The three lowest ²Pᵉ levels of Si¹¹⁺, by Lehmann's method

Si¹¹⁺ has three electrons around a clamped point nucleus of charge Z = 14. In the continuum, H = Σᵢ(pᵢ²/2 − 14/rᵢ) + Σᵢ<ⱼ 1/rᵢⱼ hartree. The sector ²Pᵉ has spin 1/2, L = 1 and even parity, with multiplets at E₁ ≤ E₂ ≤ …. Enclose E₁, E₂ and E₃.

Bounds and ranges are rounded outwards (lower ends down, upper ends up), with c and η rounded up. Gaps and the last table's ranges come from the printed numbers.

For a large nuclear charge Z, first-order perturbation theory gives:
order as Z → ∞ | configuration | energy | at Z = 14
1 | 1s2p² | −(3/4)Z² + 0.6667Z | −137.67
2 | 1s2p3p | −(49/72)Z² + 0.4190Z | −127.52
3 | 1s2p3p | −(49/72)Z² + 0.4618Z | −126.92
4 | 1s2p4p | −(21/32)Z² + 0.3401Z | −123.86

Lehmann's method needs a proved count of the ²Pᵉ levels below some ρ. Bazley's inequality 1/r₁₂ ≥ P(P r₁₂ P)⁻¹P gives solvable Hamiltonians below H, where P projects on pairs from a set of hydrogenic and compact Slater-type orbitals. All omitted orbitals of each l are lowered to the first of them (marked ≥) and feel no repulsion, so the lowest state that uses one is infinitely degenerate, and caps every bound.
orbitals | states | cap (core + omitted orbitals) | E₁ ≥ | E₂ ≥ | E₃ ≥ | E₄ ≥
no repulsion | – | – | −147 | −133.389 | −133.389 | −128.625
1s, 2p–4p | 9 | ³P° + ≥5p at −123.693 | −139.289 | −128.377 | −128.122 | −124.595
1s, 2p–5p + 5 compact | 184 | ³P° + ≥6p at −122.172 | −138.355 | −127.859 | −127.449 | −124.129
1s, 2p–5p, 3d + 25 compact | 4981 | ³P° + ≥6p at −122.143 | −138.201 | −127.765 | −127.299 | −124.048
1s, 2p–8p, 3d–4d + 25 compact | 7723 | ³P° + ≥9p at −120.630 | −138.200 | −127.764 | −127.299 | −124.046

From above, 500 Gaussians exp(−Σ aᵢⱼ rᵢ·rⱼ) times one component of u × v, with u and v linear in the rᵢ, projected on ²Pᵉ, give E₁ ≤ −138.138238, E₂ ≤ −127.74975 and E₃ ≤ −127.25459. E₁ and E₂ are at least 10 apart; E₂ and E₃ are at least 0.45 apart; E₃ and E₄ are at least 3.2 apart. So exactly three levels lie below ρ = −124.046.

If (H − x)(H − ρ)/(H + c) is negative on a j-dimensional trial space, with H + c > 0, at least j levels lie between x and ρ. For normalized Ritz vectors ψᵢ with values Uᵢ, the inverse is needed only on Rᵢ = (H − Uᵢ)ψᵢ, and only from above (Goerisch). Split H into kinetic and potential energy, T + V. In this sector H ≥ −138.2, so a dilation gives 0.76T + V ≥ −138.2/0.76. Hence H + c ≥ 0.24(T + 40) for c = 191.5 ≥ 0.24 × 40 + 138.2/0.76. Heat kernels then give a matrix η ≥ ⟨Rᵢ,(T + 40)⁻¹Rⱼ⟩. As (ρ + c)/0.24 ≤ 282, level i loses about 282ηᵢᵢ/(ρ − Uᵢ) while that is well below the spacings. Otherwise a higher vector's loss can drag down the levels beneath it. The proved bounds solve the whole 3×3 problem, in ball arithmetic.
20 Gaussians (1.0 s):
  U₁ = −137.637, ‖R₁‖² = 5220, η₁₁ = 0.358, proved E₁ ≥ −154.0
  U₂ = −127.331, ‖R₂‖² = 5200, η₂₂ = 0.333, proved E₂ ≥ −147.2
  U₃ = −126.666, ‖R₃‖² = 5360, η₃₃ = 0.428, proved E₃ ≥ −143.3
60 Gaussians (3.3 s):
  U₁ = −138.117, ‖R₁‖² = 1330, η₁₁ = 0.0191, proved E₁ ≥ −138.501
  U₂ = −127.722, ‖R₂‖² = 1860, η₂₂ = 0.0221, proved E₂ ≥ −129.80
  U₃ = −127.214, ‖R₃‖² = 1810, η₃₃ = 0.0304, proved E₃ ≥ −129.37
200 Gaussians (21 s):
  U₁ = −138.13789, ‖R₁‖² = 307, loss ≈ 282 × 3.70×10⁻⁴/14.1 = 0.0074, proved E₁ ≥ −138.14527
  U₂ = −127.7493, ‖R₂‖² = 344, loss ≈ 282 × 4.31×10⁻⁴/3.70 = 0.033, proved E₂ ≥ −127.7821
  U₃ = −127.2540, ‖R₃‖² = 364, loss ≈ 282 × 5.86×10⁻⁴/3.21 = 0.051, proved E₃ ≥ −127.3053
500 Gaussians (140 s):
  U₁ = −138.138238, ‖R₁‖² = 85.2, loss ≈ 282 × 1.73×10⁻⁵/14.1 = 3.5×10⁻⁴, proved E₁ ≥ −138.138583
  U₂ = −127.74975, ‖R₂‖² = 73.1, loss ≈ 282 × 2.21×10⁻⁵/3.70 = 0.0017, proved E₂ ≥ −127.75144
  U₃ = −127.25459, ‖R₃‖² = 86.3, loss ≈ 282 × 2.54×10⁻⁵/3.21 = 0.0022, proved E₃ ≥ −127.25682

Lower bounds with 500 Gaussians, and gaps relative to binding energies of about 18.7, 8.34 and 7.84:
method | E₁ | E₂ | E₃
comparison Hamiltonian | −138.200 (0.33%) | −127.764 (0.17%) | −127.299 (0.57%)
Lehmann without the weight 1/(H + c) | −154.4 (87%) | −147.4 (236%) | −144.2 (216%)
one vector, ρ = the next comparison level | −138.138679 (0.0024%) | −127.7629 (0.16%) | −127.25682 (0.028%)
one vector, ρ = the bound just proved for the level above | −138.138679 (0.0024%) | −127.7618 (0.14%) | −127.25682 (0.028%)
all three vectors together | −138.138583 (0.0018%) | −127.75144 (0.020%) | −127.25682 (0.028%)
For E₁, moving ρ from −127.764 to −124.046 by including the higher vectors narrows the gap by a factor of 1.3.

A core with L = 0 and even parity can't couple with a free electron to Pᵉ. The ²Pᵉ continuum starts at the lowest ³P° level of Si¹²⁺, which a separate calculation puts in [−119.41415, −119.41404]. The best enclosures follow, with each binding energy also written as 72/ν². The last two columns are the trial states', and uncertified.
i | Eᵢ | Eᵢ − E₁ | binding | ν | ⟨Σrᵢ⟩ | repulsion
1 | [−138.138583, −138.138238] | 0 | [18.72408, 18.72455] | [1.960923, 1.960948] | 0.899 | 8.391
2 | [−127.75144, −127.74975] | [10.3867, 10.3889] | [8.3356, 8.3374] | [2.93867, 2.93899] | 1.49 | 5.410
3 | [−127.25682, −127.25459] | [10.8814, 10.8840] | [7.8404, 7.8428] | [3.02991, 3.03039] | 1.51 | 5.804